Classical Heisenberg spins on the rectangular lattice, with J₁, J₂, J₃ and J₆

The infinite rectangular lattice consists of the integer points (x, y), with metric R² = x² + 2y². Each site has a classical unit vector S in three dimensions, and H = Σ J Sᵢ·Sⱼ, counting each pair once, with couplings labelled by symmetry class.

class | R² | example | pairs per site
1 | 1 | (0,0) to (1,0) | 1
2 | 2 | (0,0) to (0,1) | 1
3 | 3 | (0,0) to (1,1) | 2
6 | 8 | (0,0) to (0,2) | 1

Bound the ground-state energy per site, E₀, for (J₁, J₂, J₃, J₆) = (−20, 4, −8, 1), (−6, −6, 4, 5), (8, 4, −2, 1) and (−3, 2, 1, 1).

Decimal bounds are rounded outwards (lower ones down, upper ones up). The field that saturates the spins is rounded up, and gaps come from the printed bounds.

The Luttinger–Tisza method relaxes |S| = 1 on every site to ⟨|S|²⟩ = 1 on average. The energy is then a quadratic form in Fourier modes, so E₀ ≥ min λ(k), where λ is Λ = ½ Σ J e^(ik·r), summed over the separations r. Here k·r = ux + vy.
Λ = J₁ cos u + J₂ cos v + 2J₃ cos u cos v + J₆ cos 2v

Symmetric points of the zone give:
k₁ = (0°, 0°): J₁ + J₂ + 2J₃ + J₆
k₂ = (180°, 0°): J₂ + J₆ − J₁ − 2J₃
k₃ = (0°, 180°): J₁ − J₂ − 2J₃ + J₆
k₄ = (180°, 180°): 2J₃ + J₆ − J₁ − J₂

For (−20, 4, −8, 1), in terms of each class's mean C = ⟨Sᵢ·Sⱼ⟩, the energy per site is E = −20C₁ + 4C₂ − 16C₃ + C₆ ≥ −41. A squared sum of the spins a, b, c, … of a cluster is never negative, and averaging it over the cluster's symmetry images constrains these means. Brackets give the classes of its pairs. Elaborate squares can do better than simple ones, but are listed only where they match the best bound from λ.
On the triangle a (0,0), b (1,1), c (0,2) [ab, bc in class 3; ac in 6], ⟨|a − 2b + c|²⟩ = 6 − 8C₃ + 2C₆, so L₁ = 3 − 4C₃ + C₆ ≥ 0.
On the right triangle a (0,0), b (1,0), c (0,1) [ab in 1; ac in 2; bc in 3], ⟨|a − 2b + c|²⟩ = 6 − 4C₁ + 2C₂ − 4C₃, so L₂ = 3 − 2C₁ + C₂ − 2C₃ ≥ 0. So E + 31 = L₁ + 4L₂ + 12(1 − C₁) + 4(1 − C₃) ≥ 0.
In floating point, λ = −31, 41, −7, 1 at the symmetric points. The least found is −31, at k₁.
Collinear spins at azimuth k·r on the site at r, with k = (0°, 0°), all at polar angle 90° (as whenever none is given), have C = (1, 1, 1, 1) and E = −31. So E₀ = −31. Relative to the size of the upper bound, the gaps were 32% (bonds) and 0 (squares).

For (−6, −6, 4, 5), E = −6C₁ − 6C₂ + 8C₃ + 5C₆ ≥ −25.
On the rectangle a (0,0), b (1,0), c (0,1), d (1,1) [ab, cd in 1; ac, bd in 2; ad, bc in 3], ⟨|a − b − c + d|²⟩ = 4 − 4C₁ − 4C₂ + 4C₃, so L₃ = 1 − C₁ − C₂ + C₃ ≥ 0.
On the sites of L₁, L₄ = ⟨|a + b + c|²⟩ = 3 + 4C₃ + 2C₆ ≥ 0. So E + 23/2 = 6L₃ + (1/2)L₄ + 4(1 + C₆) ≥ 0.
Here λ = 1, −3, −3, 25 at the symmetric points. A numerical search suggests the line k = (0, q). Along it, with t = cos q, λ = 10t² + 2t − 11, which is least at t = −1/10, where it is −111/10. The least found is −111/10, at k = (0°, 95.7°). A grid of N steps along each reciprocal period misses at most B(2π/N)²/8, where B sums bounds on Λ's second derivatives in those phases. With B = 48, the grids N = 8, 64, 8192 (refined only where needed, in interval arithmetic) have the least λ = −11, −11.1000, −11.1000, and so prove E₀ ≥ −14.8, −11.158, −11.1001.
Coplanar spins with k = (0°, 95.7°) have C = (1, −0.09932, −0.09932, −0.98027) and E ≤ −11.0999. So −11.1001 ≤ E₀ ≤ −11.0999. The gaps were 125% (bonds), 3.6% (squares) and 0.0018% (Luttinger–Tisza, all from the grid and rounding). The lower bound used only ⟨|S|²⟩ = 1, so it holds for every mode. The uniform mode has eigenvalue 1, so at magnetization M, E ≥ −11.1001 + 12.1001M², and a field h ≥ 24.21, which adds −hM, saturates the spins.

For (8, 4, −2, 1), E = 8C₁ + 4C₂ − 4C₃ + C₆ ≥ −17. Better, E + 15 = L₁ + 8(1 + C₁) + 4(1 + C₂) ≥ 0.
Here λ = 9, 1, 9, −15 at the symmetric points. The least found is −15, at k₄.
Collinear spins with k = (180°, 180°) have C = (−1, −1, 1, 1) and E = −15. So E₀ = −15. The gaps were 13% (bonds) and 0 (squares).

For (−3, 2, 1, 1), E = −3C₁ + 2C₂ + 2C₃ + C₆ ≥ −8.
On the sites of L₁, ⟨|a + 2b + c|²⟩ = 6 + 8C₃ + 2C₆, so L₅ = 3 + 4C₃ + C₆ ≥ 0.
On (0,0), (0,1), (0,2) [ab, bc in 2; ac in 6], ⟨|a + 2b + c|²⟩ = 6 + 8C₂ + 2C₆, so L₆ = 3 + 4C₂ + C₆ ≥ 0. So E + 6 = (1/2)L₅ + (1/2)L₆ + 3(1 − C₁) ≥ 0.
Here λ = 2, 4, −6, 4 at the symmetric points. The least found is −6, at k₃.
Collinear spins with k = (0°, 180°) have C = (1, −1, −1, 1) and E = −6. So E₀ = −6. The gaps were 33% (bonds) and 0 (squares).